Handy–Bessis bounds for the potential 0.25/r⁴ − 0.5r² + 0.25r⁴ (three dimensions, ℓ = 0)

A particle in three dimensions has H = p² + V(r), with V = 0.25/r⁴ − 0.5r² + 0.25r⁴ and ħ = 2m = 1. Its angular momentum is ℓ = 0. Bound the lowest level of this sector, E₀.

Bounds, including derived ones, are rounded outwards (lower ones down, upper ones up). Widths come from the printed numbers.

The reduced radial function u obeys −u″ + Uu = Eu, with U = V, and vanishes at the origin faster than any power. The lowest state has no node, so μₜ = ∫rᵗu dr are the moments of a positive measure. For a test function h, (H − E)h = R with
  R = −h″ + (0.25r⁴ − 0.5r² + 0.25r⁻⁴ − E)h.
At E = E₀, ∫Ru dr = 0. Taking h = rᵗ for any integer t gives
  0.25μₜ₊₄ − 0.5μₜ₊₂ − Eμₜ − t(t − 1)μₜ₋₂ + 0.25μₜ₋₄ = 0
With μ₀ = 1, in terms of E, μ₁, μ₋₁, μ₂, μ₋₂, μ₃, μ₋₃ and μ₄,
  μ₋₄ = 4E + 2μ₂ − μ₄
  μ₋₅ = 2μ₁ + 4Eμ₋₁ − μ₃ + 8μ₋₃
  μ₅ = 4Eμ₁ + 2μ₃ − μ₋₃
  μ₋₆ = 2 + 96E + 47μ₂ + 4Eμ₋₂ − 24μ₄

Their Hankel matrix must be positive, also when weighted by r. Where that fails, some h has R > 0, which the integral above forbids at E₀. At E = 1.5,
  h = 100000r³ − 650000r² + 1250000r − 614000 + 170000r⁻¹ − 20000r⁻² + 1000r⁻³ + r⁻⁵
  h″ = 600000r − 1300000 + 340000r⁻³ − 120000r⁻⁴ + 12000r⁻⁵ + 30r⁻⁷
  R = 25000r⁷ − 162500r⁶ + 262500r⁵ + 171500r⁴ − 732500r³ + 1277000r² − 2559750r + 2231000 − 230499.75r⁻¹ − 132500r⁻² − 29000.5r⁻³ − 33500r⁻⁴ + 30498.5r⁻⁵ − 5000r⁻⁶ + 220r⁻⁷ + 0.25r⁻⁹
R is positive for r > 0, with minimum 3500 at r ≈ 1.44. As h > 0 too, the local energy E + R/h exceeds E, and E₀ > 1.5 (Barta).
The table has the best bounds found as more moments are used, each with an exactly checked h. Diagonalization guides the search for E. The interval's width is relative to the first excitation energy in this sector, E₁ − E₀ ≈ 5.19.

moments | matrix size | E₀ | width | seconds
r⁻⁵ to r³ | 5 | ≥ −4.2 | — | 0.03
r⁻⁶ to r⁴ | 6 | ≥ 0.2 | — | 0.03
r⁻⁷ to r⁵ | 7 | ≥ 0.2 | — | 0.04
r⁻⁸ to r⁶ | 8 | ≥ 0.5 | — | 0.05
r⁻⁹ to r⁷ | 9 | [1.74, 18.2] | 3.2 | 0.09
r⁻¹¹ to r⁹ | 11 | [1.84, 2.37] | 0.10 | 0.09
r⁻¹³ to r¹¹ | 13 | [2.211, 2.35] | 0.027 | 0.1
r⁻¹⁵ to r¹³ | 15 | [2.217, 2.243] | 0.0050 | 0.2
r⁻¹⁷ to r¹⁵ | 17 | [2.2351, 2.2399] | 9.2×10⁻⁴ | 0.2
r⁻²¹ to r¹⁹ | 21 | [2.23643, 2.23659] | 3.1×10⁻⁵ | 0.5

With moments from r⁻¹¹ to r⁹: without the matrix weighted by r, only E₀ ≥ 0.2 is found.

Let E* be the lowest level for ℓ = 1. With test functions h,
  R = −h″ + (0.25r⁴ − 0.5r² + 2r⁻² + 0.25r⁻⁴ − E)h
  0.25μₜ₊₄ − 0.5μₜ₊₂ − Eμₜ − (t + 1)(t − 2)μₜ₋₂ + 0.25μₜ₋₄ = 0
  μ₋₄ = 4E + 2μ₂ − 8μ₋₂ − μ₄
  μ₋₅ = 2μ₁ + 4Eμ₋₁ − μ₃
  μ₅ = 4Eμ₁ − 8μ₋₁ + 2μ₃ − μ₋₃
Moments from r⁻²¹ to r¹⁹ put E* in [3.52512, 3.52539], and E* − E₀ in [1.28853, 1.28896].